How much charge puts OLi¹⁰⁺'s 1sσ level at −50?

An electron in ℝ³ has H = −½Δ − λ(8/r_A + 3/r_B) in atomic units, with A and B fixed 0.4 apart. 1sσ is the lowest level with axial angular momentum 0. We enclose the coupling λ at which its energy is −50.

Bounds are rounded outwards (lower ones down, upper ones up), and the denominator ⟨P·WP⟩ is rounded down. Gaps come from the printed bounds.

Put ξ = (r_A+r_B)/0.4, η = (r_B−r_A)/0.4 and ψ = e^(−2ξ)P(ξ,η). Times 2r_Ar_B, the equation becomes LP = λWP, with W = 4.4ξ + 2η ≥ 2.4 and
LP = −(ξ²−1)(P_ξξ − 4P_ξ) − 2ξ(P_ξ − 2P) − (1−η²)(P_ηη − 4P) + 2ηP_η.
L is symmetric for the weight e^(−4ξ), under which ξ and η are independent, with ⟨ξ⟩ = 5/4, ⟨ξ²⟩ = 13/8, ⟨ξ³⟩ = 71/32, ⟨ξ⁴⟩ = 103/32, ⟨η²⟩ = 1/3, ⟨η⁴⟩ = 1/5, ⟨η⁶⟩ = 1/7, ⟨η⁸⟩ = 1/9, ⟨η¹⁰⟩ = 1/11 and ⟨η¹²⟩ = 1/13.

λ is the lowest eigenvalue of this problem, and Temple's bound needs a floor ρ under the second. The values of 1/λ are the eigenvalues of the attraction relative to −½Δ + 50. For one charge Z they are (1/10)Z times 1 (once), 1/2, 1/3, …, from hydrogen's levels at m = 0. By Weyl's inequality, the sum's second is at most A's second plus B's first. So 1/λ₂ ≤ (4/5)(1/2) + (3/10)(1), and ρ = 10/7 will do. Adding the two top ones already gives λ ≥ 10/11.

L acts as
L(1) = 4 + 4ξ − 4η²,
L(η) = 6η + 4ξη − 4η³,
L(η²) = −2 + 10η² + 4ξη² − 4η⁴,
L(η³) = −6η + 16η³ + 4ξη³ − 4η⁵,
L(ξη⁴) = −12ξη² − 4η⁴ + 22ξη⁴ + 8ξ²η⁴ − 4ξη⁶,
so P = 4 + 6η + 6η² + 4η³ + ξη⁴ has LP = 4 + 16ξ + 12η + 24ξη + 44η² + 12ξη² + 40η³ + 16ξη³ − 28η⁴ + 22ξη⁴ − 16η⁵ + 8ξ²η⁴ − 4ξη⁶ and WP = 17.6ξ + 8η + 26.4ξη + 12η² + 26.4ξη² + 12η³ + 17.6ξη³ + 8η⁴ + 4.4ξ²η⁴ + 2ξη⁵.
Then ⟨P·LP⟩/⟨P·WP⟩ ≈ 529.358/465.575, the mean, is between 1.1369 and 1.137, so λ ≤ 1.137. The residual f = LP − 1.14WP is
4 − 4.064ξ + 2.88η − 6.096ξη + 30.32η² − 18.096ξη² + 26.32η³ − 4.064ξη³ − 37.12η⁴ + 22ξη⁴ − 16η⁵ + 2.984ξ²η⁴ − 2.28ξη⁵ − 4ξη⁶.
Averaged over η, f² is about 101.43 − 167.73ξ + 78.435ξ² − 7.8607ξ³ + 0.98936ξ⁴, and its exact coefficients give ⟨f²⟩ ≤ 4.98. The variance is at most ⟨f²/W⟩/⟨P·WP⟩, and W ≥ 2.4 puts that under 4.98/(2.4×465.575) ≤ 0.00446. Temple's bound, mean − variance/(ρ − mean), is λ ≥ 1.1369 − 0.00446/(10/7 − 1.137) ≥ 1.121.

Goerisch's device recovers what W ≥ 2.4 wastes: for any polynomial w, ⟨f²/W⟩ ≤ 2⟨fw⟩ − ⟨Ww²⟩ + ⟨(f−Ww)²⟩/2.4. From 2.08 at w = 0, the best w of degrees (0,1) in ξ and η gives 1.98 (λ ≥ 1.1223), (1,2) gives 1.20 (λ ≥ 1.1280), (1,4) gives 0.895 (λ ≥ 1.1303), (2,6) gives 0.753 (λ ≥ 1.1313) and (4,8) gives 0.745 (λ ≥ 1.1314).

At w = 0, dropping any term but the 4 from 4 + 6η + 6η² + 4η³ + ξη⁴ leaves [0.31, 1.24] without 6η, [0.40, 1.21] without 6η², [0.92, 1.16] without 4η³ and [1.091, 1.140] without ξη⁴.

Lehmann's method maximizes Temple's bound over all P of given degrees in ξ and η, still with ρ = 10/7. The small w has the same degrees as P, and the large w, which the gap refers to, one more in ξ and two more in η. Each row raises whichever degree turns out to help more.
degrees | λ ≥ (small w) | λ ≥ (large w) | λ ≤ | gap/λ | time
(0,0) | none | none | 1.394 | – | 1 ms
(0,1) | 0.370 | 0.816 | 1.211 | 35% | 2 ms
(0,2) | 1.007 | 1.075 | 1.148 | 6.4% | 3 ms
(0,3) | 1.106 | 1.123 | 1.139 | 1.4% | 4 ms
(0,4) | 1.1231 | 1.1321 | 1.1372 | 0.45% | 5 ms
(1,4) | 1.13451 | 1.13538 | 1.13625 | 0.077% | 20 ms
(1,5) | 1.13584 | 1.13606 | 1.13621 | 0.013% | 20 ms
(2,5) | 1.136105 | 1.136148 | 1.136192 | 0.0039% | 50 ms
(2,6) | 1.1361730 | 1.1361835 | 1.1361898 | 0.00055% | 70 ms

By scaling, charges 8 and 3 at the distance 0.4λ have the energy (−50)/λ². By the virial theorem, distance times energy falls as they part, so OLi¹⁰⁺ at 0.4 has 1sσ above (−50)/1.136183 ≥ −44.01.